Lower bounds from spin-reflection positivity for an 11-site piece of the triangular lattice in the attractive Hubbard model

The sites, with one orbital each, lie on a triangular grid:

   1       2   3
 4   5   6   7   8   9
  10          11

The 16 nearest-neighbour bonds are 2–3, 4–5–6–7–8–9, 1–4, 1–5, 2–6, 2–7, 3–7, 3–8, 4–10, 5–10, 7–11 and 8–11. The Hamiltonian is H = −t Σ hᵢⱼ + U Σ nᵢ↑nᵢ↓, where hᵢⱼ = Σσ (c†ᵢσ cⱼσ + h.c.) hops along a bond. Here t = 1 and U = −4, so energies are in units of t.

E(N) is the lowest energy of this finite lattice model with N electrons. We certify E(6) and its even neighbours.

Bounds are rounded outwards (lower ones down, upper ones up), unless marked ≈. Differences and percentages come from the printed numbers, and errors marked < are rounded up.

Every multiplet of 6 electrons has a state with three of each spin. Its amplitudes form a 165×165 matrix W, indexed by the up and down occupations a and b. H acts as L(W) = TW + WT + D∘W, where T is the one-body operator for three spinless fermions, ∘ multiplies entries and D(a, b) = −4a·b. So D is minus a Gram matrix.

Replacing a Hermitian W by |W| can't raise that term and changes no other, so some lowest state has W₀ ⪰ 0 (Lieb). If W ≻ 0 and L(W) ⪰ eW, then E(6) tr(W₀W) = tr(W₀L(W)) ≥ e tr(W₀W). This matrix form of Barta's bound needs only 165×165 factorizations for 27,225 amplitudes. The one-electron levels are −3.3298, −2.6396, −1.2447, −0.2175, −0.1324, 0, 0.8513, 1.3030, 1.5194, 1.8158 and 2.0744. W = 1 has L(W) = 2T − 12, so the lowest three give e ≈ 2×(−7.2141) − 12 = −26.4282. The best determinant found gives −18.55346 and a converged Lanczos vector −19.82237. Errors below are measured from the latter, as shares of the correlation energy between the two, 1.26891.

The matrix exp(−βT) is a number-projected BCS state, and multiplying its entries by exp(−gD), a Gutzwiller factor, keeps it positive. With tr W² = 1 and δ = 10⁻⁷ added to the diagonal, the largest e and the Rayleigh quotient bracket E(6) (a dash is below −100):

β | g = 0 | g = 0.05 | g = 0.1 | g = 0.2 | g = 0.3
0.3 | [−21.3, −17.9] | [−21.8, −17.3] | [−22.4, −16.7] | [−23.3, −15.5] | [−24.1, −14.4]
0.5 | [−37, −18.93] | [−20.64, −18.84] | [−21.0, −18.4] | [−22.1, −17.2] | [−23.1, −15.9]
0.7 | [−94, −18.96] | [−28.3, −19.27] | [−20.40, −19.23] | [−21.4, −18.3] | [−22.4, −16.9]
1.5 | [–, −18.3] | [−53, −19.13] | [−27.7, −19.58] | [−22.0, −19.47] | [−21.8, −18.3]
3 | [–, −18.1] | [−62, −18.90] | [−43, −19.43] | [−40, −19.50] | [−39, −18.4]
10 | [–, −18.0] | [–, −18.83] | [–, −19.37] | [–, −19.47] | [–, −18.4]

The best lower bound here, at β = 0.7 and g = 0.1, errs by 46%, and the best upper bound, at β = 1.5 and g = 0.1, by 19%. The latter state's own lower bound is worse than that of W = 1. Lanczos vectors grown from W = 1 needn't be positive, so δ is tuned for their lower bounds.

steps | least eigenvalue of W | δ | E(6) ≥ | error | E(6) ≤ | error
4 | −0.02 | 0.1 | −21.41 | 125% | −18.787 | 82%
8 | −0.02 | 0.3 | −22.11 | 180% | −19.711 | 8.8%
12 | −0.007 | 0.03 | −22.66 | 224% | −19.8176 | 0.38%
16 | −2×10⁻⁴ | 0.001 | −20.50 | 53% | −19.82214 | 0.018%
24 | −6×10⁻⁶ | 3×10⁻⁴ | −20.17 | 27% | −19.82237 | <0.0008%

After 75 Lanczos steps, W's eigenvalues begin 0.850, 0.254, 0.220, 0.179 and 0.176. With δ = 10⁻⁹ it proves −19.82238 ≤ E(6) ≤ −19.82237, in 0.1 s. Other sectors go the same way.

N | size of W | free electrons | E(N) ≥ | E(N) ≤ | E(N) − E(N − 2)
2 | 11 | −6.6596 | −7.8253 | −7.8252 | –
4 | 55 | −11.9388 | −14.7331 | −14.7330 | [−6.9079, −6.9077]
6 | 165 | −14.4282 | −19.8224 | −19.8223 | [−5.0894, −5.0892]
8 | 330 | −14.8632 | −23.9457 | −23.9456 | [−4.1234, −4.1232]
10 | 462 | −15.1280 | −27.9890 | −27.9889 | [−4.0434, −4.0432]

So at N = 6 the next pair costs 0.9658 to 0.9662 more than the last, against 2.0544 for free electrons.